Heisenberg network of seven spins with a uniform cavity mode

With Pauli matrices X, Y, Z, and no cut-off on the quanta, whose energy is the unit,
H = h + a†a + gV(a + a†), g = 0.2,
h = X₁ + X₂ + X₃ + X₄ + X₅ + X₆ + X₇ + X₁X₂ + Y₁Y₂ + Z₁Z₂ + X₂X₃ + Y₂Y₃ + Z₂Z₃ + X₂X₅ + Y₂Y₅ + Z₂Z₅ + X₂X₆ + Y₂Y₆ + Z₂Z₆ + X₂X₇ + Y₂Y₇ + Z₂Z₇ + X₃X₄ + Y₃Y₄ + Z₃Z₄ + X₄X₅ + Y₄Y₅ + Z₄Z₅ + X₅X₆ + Y₅Y₆ + Z₅Z₆,
V = Z₁ + Z₂ + Z₃ + Z₄ + Z₅ + Z₆ + Z₇.
Enclose the lowest energy E.

Bounds are rounded outwards (lower ones down, upper ones up). Gaps come from the printed numbers.

h has the lowest level −13.0974. With |A|² = A†A, dropping |a + gV|² leaves h − 0.04V² ≥ −13.223, where
V² = 7 + 2(Z₁Z₂ + Z₁Z₃ + Z₁Z₄ + Z₁Z₅ + Z₁Z₆ + Z₁Z₇ + Z₂Z₃ + Z₂Z₄ + Z₂Z₅ + Z₂Z₆ + Z₂Z₇ + Z₃Z₄ + Z₃Z₅ + Z₃Z₆ + Z₃Z₇ + Z₄Z₅ + Z₄Z₆ + Z₄Z₇ + Z₅Z₆ + Z₅Z₇ + Z₆Z₇).
The bound ignores the commutators
C = [h, V] = −2i(Y₁ + Y₂ + Y₃ + Y₄ + Y₅ + Y₆ + Y₇),
D = [V, C] = −4(X₁ + X₂ + X₃ + X₄ + X₅ + X₆ + X₇),
C†C = 28 + 8(Y₁Y₂ + Y₁Y₃ + Y₁Y₄ + Y₁Y₅ + Y₁Y₆ + Y₁Y₇ + Y₂Y₃ + Y₂Y₄ + Y₂Y₅ + Y₂Y₆ + Y₂Y₇ + Y₃Y₄ + Y₃Y₅ + Y₃Y₆ + Y₃Y₇ + Y₄Y₅ + Y₄Y₆ + Y₄Y₇ + Y₅Y₆ + Y₅Y₇ + Y₆Y₇).

Eigenstates have ⟨[H, Va]⟩ = ⟨(C − V)a − gV²⟩ = 0. Adding cg times this and its adjoint turns the square into |a + g(1 − c)V − gcC|², and leaves h − g²[(1 + c²)V² − c(1 − c)D + c²C†C]. Its lowest level, a lower bound on E for any c, is at least −13.175 at c = 0.15, −13.169 at 0.2, −13.169 at 0.25, −13.174 at 0.3 and −13.200 at 0.4 (near the best of eleven values tried, 0.1 s in all). For c = 0.25 the operator is
h − 0.0425V² + 0.0075D − 0.0025C†C = −0.3675 + 0.97(X₁ + X₂ + X₃ + X₄ + X₅ + X₆ + X₇) + X₁X₂ + X₂X₃ + X₂X₅ + X₂X₆ + X₂X₇ + X₃X₄ + X₄X₅ + X₅X₆ + 0.98(Y₁Y₂ + Y₂Y₃ + Y₂Y₅ + Y₂Y₆ + Y₂Y₇ + Y₃Y₄ + Y₄Y₅ + Y₅Y₆) + 0.915(Z₁Z₂ + Z₂Z₃ + Z₂Z₅ + Z₂Z₆ + Z₂Z₇ + Z₃Z₄ + Z₄Z₅ + Z₅Z₆) − 0.02(Y₁Y₃ + Y₁Y₄ + Y₁Y₅ + Y₁Y₆ + Y₁Y₇ + Y₂Y₄ + Y₃Y₅ + Y₃Y₆ + Y₃Y₇ + Y₄Y₆ + Y₄Y₇ + Y₅Y₇ + Y₆Y₇) − 0.085(Z₁Z₃ + Z₁Z₄ + Z₁Z₅ + Z₁Z₆ + Z₁Z₇ + Z₂Z₄ + Z₃Z₅ + Z₃Z₆ + Z₃Z₇ + Z₄Z₆ + Z₄Z₇ + Z₅Z₇ + Z₆Z₇).

The adiabatic bound works with the coordinate q = (a + a†)/2 instead. The zero-point energy of an oscillator of frequency κ gives a†a ≥ (1 − κ²)q² − (1 − κ)/2, and what is left can be minimized at each q. The lowest level of h + 0.4qV is concave in q, so it lies above its chords, and its slope is at most 2.8 in size. At q = 0, ±0.2, …, ±1.6 it is at least −13.098, −13.107, −13.136, −13.183, −13.248, −13.329, −13.426, −13.536, −13.66. With κ = 0.7 the worst piece is −13.098 − 0.045q + 0.51q² − 0.15, at q ≈ 0.044, so E ≥ −13.249. A finer and wider grid gives −13.164 at κ = 0.88, and a coherent state at q = 0 gives E ≤ −13.097.

Ritz gives −13.1373 with 1 quantum, −13.13973 with 2 and −13.1398862 with 4. From below, E ≥ x if every 128×128 pivot Fₙ = h + n − x − (n + 1)g²VFₙ₊₁⁻¹V is positive, where a completed square shows Fₙ ≥ n/2 for large n. With that and Ritz at 19 quanta, E is in [−13.1398865, −13.1398864] (0.8 s). Relative to the shift from h's level (≈ 0.0425) the gaps are 196% (square), 69% (commutator) and 57% (adiabatic).

uncertified means | h | V² | D | C†C
lowest level at c = 0 | −13.09 | 3.25 | 11.98 | 11.02
at c = 0.25 | −13.09 | 3.22 | 11.98 | 11.17
Ritz state, with ⟨a†a⟩ ≈ 0.017 | −13.07 | 3.15 | 11.88 | 11.89

As g varies, with the lower bounds on the left:
g | square | commutator (c) | adiabatic (κ) | E | coherent state
0.05 | −13.105 | −13.102 (0.2) | −13.103 (0.99) | [−13.100, −13.099] | −13.097
0.1 | −13.128 | −13.115 (0.2) | −13.113 (0.97) | [−13.108, −13.107] | −13.097
0.15 | −13.167 | −13.137 (0.25) | −13.133 (0.93) | [−13.121, −13.120] | −13.097
0.2 | −13.223 | −13.169 (0.25) | −13.164 (0.88) | [−13.140, −13.139] | −13.097
0.3 | −13.394 | −13.269 (0.25) | −13.254 (0.7) | [−13.202, −13.201] | −13.097
0.4 | −13.667 | −13.442 (0.25) | −13.426 (0.45) | [−13.315, −13.314] | −13.097